One proton and four neutrons in the 0f7/2 shell with pairing and a quadrupole force: bounds on the lowest I = 13/2, T = 3/2 level

One proton and four neutrons occupy one j = 7/2 orbit, a finite basis of 16 states, as in the simplest model of ⁴⁵Sc on a ⁴⁰Ca core. In MeV,
H = −2 n₀ − 0.81 n₁ − 0.47 n₂ − 0.05 n₃ + 0.33 n₄ + 0.52 n₅ + 0.33 n₆ − 0.47 n₇,
where n_J counts the pairs of angular momentum J = 0, …, 7 (isospin 1 for even J, 0 for odd). The pair energies are those of a quadrupole–quadrupole attraction, rounded, with a further 1 MeV of attraction for J = 0. Bound E, the lowest of the five levels with total spin I = 13/2 and isospin T = 3/2.

Bounds are rounded outwards (lower ones down, upper ones up), and the certificate's collected terms down. Gaps and percentages come from the printed numbers.

⟨H⟩ depends only on the mean n_J ≥ 0, so minimizing it under any conditions that every state obeys bounds E from below. There are 5·4/2 = 10 pairs, so E ≥ 10·(−2) = −20. Written as a sum over pairs, T² fixes Y = n₀ + n₂ + n₄ + n₆ at T(T + 1)/2 + 3·5·3/8 = 15/2. Likewise I² fixes X = 2 n₁ + 6 n₂ + 12 n₃ + 20 n₄ + 30 n₅ + 42 n₆ + 56 n₇ at I(I + 1) + 5·3·j(j + 1) = 195/4 + 945/4 = 285. These sum rules give −8.14, at n₀ = 85/21, n₆ = 145/42 and n₇ = 5/2.

The square of the rank-k multipole operator (k = 2, …, 7) can't be negative. Recoupled into pairs, it is G_k = 5 + 2 Σ R_k(J) n_J ≥ 0, with R_k(J) = −8(−1)^J{7/2 7/2 J; 7/2 7/2 k} (a 6j symbol). The isovector one (k ≥ 1) is G′_k = 15 + 2 (Σ_(J even) − 3 Σ_(J odd)) R_k(J) n_J ≥ 0. The SO(5) quasi-spin Casimir gives n₀ = [(5 − v)(17 − v)/4 + t(t + 1) − 15/4]/8 at seniority v and reduced isospin t. State counting allows (v, t) = (3, 1/2) and (5, 3/2), with n₀ = 1/2 and 0, so n₀ ≤ 1/2.

Of these 14 inequalities the minimum violates five. Each step imposes the violated one that raises the bound most. Only the closest runners-up are named, and bounds come from the unrounded minima.
1. Imposing n₀ ≤ 1/2 gives E ≥ −3.18, at n₀ = 1/2, n₂ = 149/36, n₆ = 103/36 and n₇ = 5/2. In its place, G₃ (which was −5.6) would give −5.31, G₇ (which was −3.1) would give −6.13 and G₅ (which was −3.9) would give −6.48.
2. G′₁ = 15 − (126 n₀ − 354 n₁ + 102 n₂ − 234 n₃ + 46 n₄ − 18 n₅ − 42 n₆ + 294 n₇)/63 is −2.46 there. Imposing G′₁ ≥ 0 gives E ≥ −3.03, at n₀ = 1/2, n₁ ≈ 0.179, n₂ ≈ 3.87, n₆ ≈ 3.13 and n₇ ≈ 2.32.
Now all 14 hold. For a certificate, subtract the conditions with rounded multipliers, collect terms, and give all 10 pairs the lowest coefficient:
H ≥ H − 1.397 (1/2 − n₀) − 0.06271 G′₁ − 0.7209 (Y − 15/2) − 0.01824 (X − 285)
≥ 8.9660 − 1.1985 n₀ − 1.1989 n₁ − 1.1989 n₂ − 0.5019 n₃ − 0.7100 n₄ − 0.0452 n₅ − 1.1988 n₆ − 1.1988 n₇
≥ 8.9660 − 10·1.1989 ≥ −3.03.
Leaving out one group at a time, the linear program falls to −4.39 without seniority and to −3.18 without the G′_k, and can spare the even-rank G_k or the odd-rank G_k.

Trial states in this sector bound E from above. One of greatest G₂, with n_J ≈ 0.18, 0.33, 2.35, 0.39, 1.60, 0.29, 3.38, 1.48, gives E ≤ −0.64. The best I = 13/2, T = 3/2 vector in 17 determinants (9 ms), with n_J ≈ 0.26, 0.36, 2.11, 0.43, 1.74, 0.24, 3.39, 1.46, gives E ≤ −0.68. The best vector's excess of 2.35 MeV over −3.03 comes from the certificate's terms (multiplier times value in the unrounded state), led by 0.4889·1.74 for n₄ (36%), 0.06271·8.96 for G′₁ (24%), 1.397·0.245 for (1/2 − n₀) (15%), 0.697·0.435 for n₃ (13%) and 1.1537·0.239 for n₅ (12%).

For O of the form a†a†a† (T1) or a†a†a (T2), the three-body terms of O†O + OO† ≥ 0 cancel, which leaves 37 matrix conditions on the n_J, of size ≤ 8. Step 2 violates eight, above all T2 at rank 7/2 and isospin 1/2. That one implies −63 n₀ + 234 n₁ − 30 n₂ + 148 n₃ + 29 n₄ + 43 n₅ + 27 n₆ − 40 n₇ ≥ 0, where step 2 has −114, and this cut alone gives −2.75. With all 37, a minimum (uncertified) has n_J ≈ 0.50, 0.38, 2.89, 0.10, 0.89, 0.00, 3.21, 2.01.
conditions | E ≥ | gap | time
sum rules | −8.14 | 296% | <1 ms
linear program | −3.03 | 93% | <1 ms
+ T1 | −3.03 | 93% | 20 ms
+ T2 | −2.27 | 63% | 30 ms
Gaps to the upper bound are shares of the 2.52 MeV spread of the pair energies. So −2.27 ≤ E ≤ −0.68 MeV, with the lower bound from the T2 row, whose own certificate isn't printed.

Adding ⟨H⟩ ≤ −0.68 and extremizing each n_J encloses its mean in the true lowest state.
J | linear program | + T1, T2
0 | 0.00 to 0.50 | 0.00 to 0.50
1 | 0.00 to 1.58 | 0.00 to 1.09
2 | 0.34 to 4.46 | 0.93 to 3.59
3 | 0.00 to 1.75 | 0.00 to 1.34
4 | 0.00 to 4.80 | 0.57 to 3.84
5 | 0.00 to 1.58 | 0.00 to 1.24
6 | 1.26 to 5.15 | 2.10 to 4.27
7 | 0.66 to 2.33 | 1.00 to 2.04